Bounds on the spread of a 3σg hole in OB₂

OB₂ is linear, in the order B–O–B along z. It has B–O = 1.32 Å. Ĥ is the Coulomb Hamiltonian of 12 electrons (6 more are frozen) in 8 orbitals: 3σg² 2σu² 1πu⁴ 4σg² 3σu² of Hartree–Fock (RHF) in cc-pVDZ, and the span of their 2 most occupied MP2 natural virtuals. Its rounded integrals define a finite-basis problem, not the continuum one. Energies are in eV, with totals counted from E(RHF) = −124.177 Eh. The Fock levels are 3σg −40.48 (72% on O), 2σu −25.35 (66% on O), 1πu −18.05 (83% on O), 4σg −11.29 (98% on B), 3σu −10.47 (96% on B) and 2πu 12.17 (79% on B). Percentages are uncertified weights of orbitals on sets of like atoms and, below, of vectors in excitations i → a of the RHF determinant (only the largest are listed).

ψ is the lowest of 64 ¹Ag states (in D₂h). An electron is suddenly removed from 3σg. Bound the probability F(t) that the ion is left less than t above ψ, from k Lanczos steps on the normalized hole state. Their diagonal and off-diagonal elements a_k and b_k are fixed by its first 2k energy moments (ψ comes from an untimed, verified diagonalization). Bounds are rounded outwards. Widths are taken from the printed bounds; other table entries, intermediate steps and diagnostics use unrounded values.

The 3σg spin orbital has occupation 0.9998, and its hole spreads over 132 ²Ag states with mean a₁ = 40.817, against Koopmans' 40.48. The variance, b₁² = 8.468², is 93% 3σg 1πu → 2πu. By Cantelli, F(33) ≤ 8.468²/(8.468² + 7.817²) ≈ 0.540 and F(57) ≥ 16.183²/(8.468² + 16.183²) ≈ 0.785.

With a₂ = 68.686 and b₂ = 13.434, the orthonormal polynomials at t = 45 are p₁ = 4.183/8.468 = 0.4940 and p₂ = (−23.686×0.4940 − 8.468)/13.434 = −1.5013. So a line at 45 can hold at most 1/(1 + 0.4940² + 1.5013²) ≈ 0.286. It does so when the Lanczos matrix is extended to 3×3 with the diagonal element 45 − 13.434×0.4940/(−1.5013) ≈ 49.4, which gives the rounded weights 0.6720 at 36.8, 0.2859 at 45 and 0.0421 at 77.2. By the Chebyshev–Markov–Stieltjes inequalities, its weight below t, without and with that line, encloses the true one: F(45) is in [0.671, 0.958]. No gap is needed.

The chain goes on with (a, b) = (78.8, 33.0), (65.5, 32.5), …, and 32 steps take 3 ms. The table bounds F(t), and its last row the most that any cell of a fine partition of the energy axis can hold:
t | k = 1 | k = 2 | k = 4 | k = 8 | k = 16 | k = 32
33 | [0, 0.540] | [0, 0.194] | [0, 0.102] | [0.006, 0.047] | [0.016, 0.017] | [0.016, 0.017]
37 | [0, 0.832] | [0, 0.720] | [0, 0.651] | [0.013, 0.223] | [0.016, 0.025] | [0.016, 0.017]
39 | [0, 0.957] | [0.008, 0.943] | [0.058, 0.928] | [0.146, 0.924] | [0.400, 0.766] | [0.447, 0.448]
41 | [0, 1] | [0.265, 0.952] | [0.447, 0.936] | [0.828, 0.924] | [0.916, 0.923] | [0.921, 0.922]
43 | [0.062, 1] | [0.525, 0.956] | [0.668, 0.939] | [0.894, 0.924] | [0.921, 0.923] | [0.921, 0.922]
45 | [0.196, 1] | [0.671, 0.958] | [0.767, 0.942] | [0.909, 0.924] | [0.921, 0.923] | [0.921, 0.922]
49 | [0.482, 1] | [0.800, 0.964] | [0.847, 0.947] | [0.917, 0.925] | [0.921, 0.923] | [0.922, 0.923]
57 | [0.785, 1] | [0.877, 0.979] | [0.895, 0.963] | [0.921, 0.927] | [0.922, 0.925] | [0.923, 0.924]
any one line | ≤ 1 | ≤ 0.94 | ≤ 0.92 | ≤ 0.91 | ≤ 0.49 | ≤ 0.48

Diagonalization (uncertified) finds the main lines 0.017 at 28.06 (97% 1πu 4σg → 2πu), 0.43 at 37.96 (50% 1πu 4σg → 2πu), 0.47 at 39.26 (47% 3σg hole) and 0.071 at 67.98 (74% 3σg 1πu → 2πu). At k = 16, the moments prove that no state of the ion holds half of the 3σg hole, so the orbital picture fails for it.

For each hole, the same bounds on F at a window's two ends bound the weight in it:
hole | occupation | a₁ | b₁ | k | heaviest Ritz line | window | weight in it
3σg | 1.000 | 40.82 | 8.47 | 32 | 0.474 at 39.26 | 37 to 41 | [0.904, 0.905]
2σu | 1.000 | 25.65 | 7.13 | 32 | 0.903 at 23.70 | 22 to 26 | [0.903, 0.904]
1πu | 0.989 | 18.80 | 7.60 | 32 | 0.931 at 16.81 | 15 to 19 | [0.931, 0.932]
4σg | 0.999 | 11.32 | 1.60 | 32 | 0.999 at 11.27 | 9 to 13 | [0.998, 0.999]
3σu | 1.000 | 10.49 | 1.95 | 32 | 0.997 at 10.39 | 8 to 12 | [0.996, 0.997]